He⁺ in a spherical cavity with a harmonic potential: Temple and Lehmann bounds

In atomic units, H = −½∇² − 2/r + 0.03125r² acts in the 3D continuum region r < 2, with ψ = 0 at r = 2. Enclose E, the second level with ℓ = 1. Levels are counted within that sector.

Bounds, including intermediate ones, are rounded outwards (lower ones down, upper ones up). Gaps and percentages come from the printed numbers.

If E < ρ ≤ E₃, the third level, then (H − E)(H − ρ) ≥ 0. That gives Temple's E ≥ ⟨H⟩ − variance/(ρ − ⟨H⟩) whenever ⟨H⟩ < ρ. The term 0.03125r² is at least 0. Removing the wall at r = 2 lowers every level, to the Coulomb level n = 1 + 3 = 4, so E₃ ≥ −2²/(2·4²) = −0.1250. A share 0.18 of the kinetic energy holds −2/r above its level n = 2, −0.5/0.18. The other 0.82 sees the empty cavity, whose third level exceeds 14.86, so E₃ ≥ 0.82·14.86 − 0.5/0.18 ≥ 9.407. The tangent 2/r ≤ (5/8)/r² + 8/5 turns the empty cavity's Bessel order 3/2 into 1. That function's third positive zero exceeds 10.173, so E₃ ≥ 10.173²/8 − 8/5 ≥ 11.33. Rounding down, take ρ = 11.3.

Put r = 2x and write the radial function as r f(x). On 0 < x < 1,
  Hf = [−x f″ − 4f′ − (8 − x³)f]/(8x).
The measure is x⁴ dx, and f needs f(1) = 0. The first three basis functions are
  f₁ = 1 − x,  Hf₁ = −(1/2)/x + 1 + (1/8)x² − (1/8)x³
  f₂ = x − x²,  Hf₂ = −(1/2)/x + 1/4 + x + (1/8)x³ − (1/8)x⁴
  f₃ = x² − x³,  Hf₃ = −5/4 + (5/4)x + x² + (1/8)x⁴ − (1/8)x⁵
i, j | ⟨fᵢ, fⱼ⟩ | ⟨fᵢ, Hfⱼ⟩ | ⟨Hfᵢ, Hfⱼ⟩
1, 1 | 1/105 | 89/10080 | 7729/221760
1, 2 | 1/168 | 151/20160 | 20047/443520
2, 2 | 1/252 | 41/5544 | 523/8580
1, 3 | 1/252 | 43/6930 | 290681/5765760
2, 3 | 1/360 | 23/3465 | 402361/5765760
3, 3 | 1/495 | 2269/360360 | 238193/2882880

The 2×2 secular equation 10560ε² − 72880ε + 41109 = 0 has roots 0.61972 and 6.2819 (rounded up), so E ≤ 6.2819. Lehmann's vector, which maximizes the Temple bound, is near
  f = 7f₁ + f₂ = 7 − 6x − x²,
  Hf = −4/x + 29/4 + x + (7/8)x² − (3/4)x³ − (1/8)x⁴,
with ⟨H⟩ = 30209/30712 ≈ 0.9836 and variance 3.368. Subtracting 3.368/10.32 ≈ 0.3264 gives E ≥ 0.657.
The 3×3 secular equation ε³ − 21.5249ε² + 93.7965ε − 49.7450 ≈ 0 has roots 0.61455, 5.1294 and 15.782 (rounded up), so E ≤ 5.1294. Lehmann's vector is near
  f = 26f₁ − 69f₂ + 39f₃ = 26 − 95x + 108x² − 39x³,
  Hf = (43/2)/x − 40 − (81/4)x + (169/4)x² − (95/8)x³ + (27/2)x⁴ − (39/8)x⁵,
with ⟨H⟩ = 40997/7992 ≈ 5.1298 and variance 0.9147. Subtracting 0.9147/6.170 ≈ 0.1482 gives E ≥ 4.981.

More polynomials close the gap, which is given relative to Δ = E₃ − E ≈ 7.09:
functions | Ritz upper | Temple with Ritz's vector | Lehmann lower | gap/Δ | seconds
2 | 6.3 | −1.1 | 0.6 | 0.80 | 0.004
3 | 5.13 | 4.98 | 4.98 | 0.021 | 0.004
4 | 5.108 | 4.893 | 5.034 | 0.010 | 0.004
5 | 5.08961 | 5.08842 | 5.08892 | 9.7e-5 | 0.008
7 | 5.0895304 | 5.0895252 | 5.0895286 | 2.5e-7 | 0.01
9 | 5.0895302739 | 5.0895302619 | 5.0895302704 | 4.9e-10 | 0.02

The lower bound that each floor gives, with three functions (the last is min Hψ/ψ for a polynomial with two nodes):
floor | ρ | Lehmann
free atom | −0.125 | no bound
shared kinetic energy | 9.407 | 4.919
inverse-square tangent | 11.33 | 4.984
local energy | 12.17 | 5.001
At ρ = 11.3, raising the lower bound from 4.98 to 5.0895302704 closes 73% of the 3-function gap.

Local-energy bounds on the lowest level at four values of ℓ:
ℓ | lower | upper
0 | −1.9155 | −1.9154
1 | 0.6145 | 0.6146
2 | 2.5370 | 2.5371
3 | 4.6311 | 4.6312
So E lies above the lowest levels of ℓ = 0, 1, 2 and 3.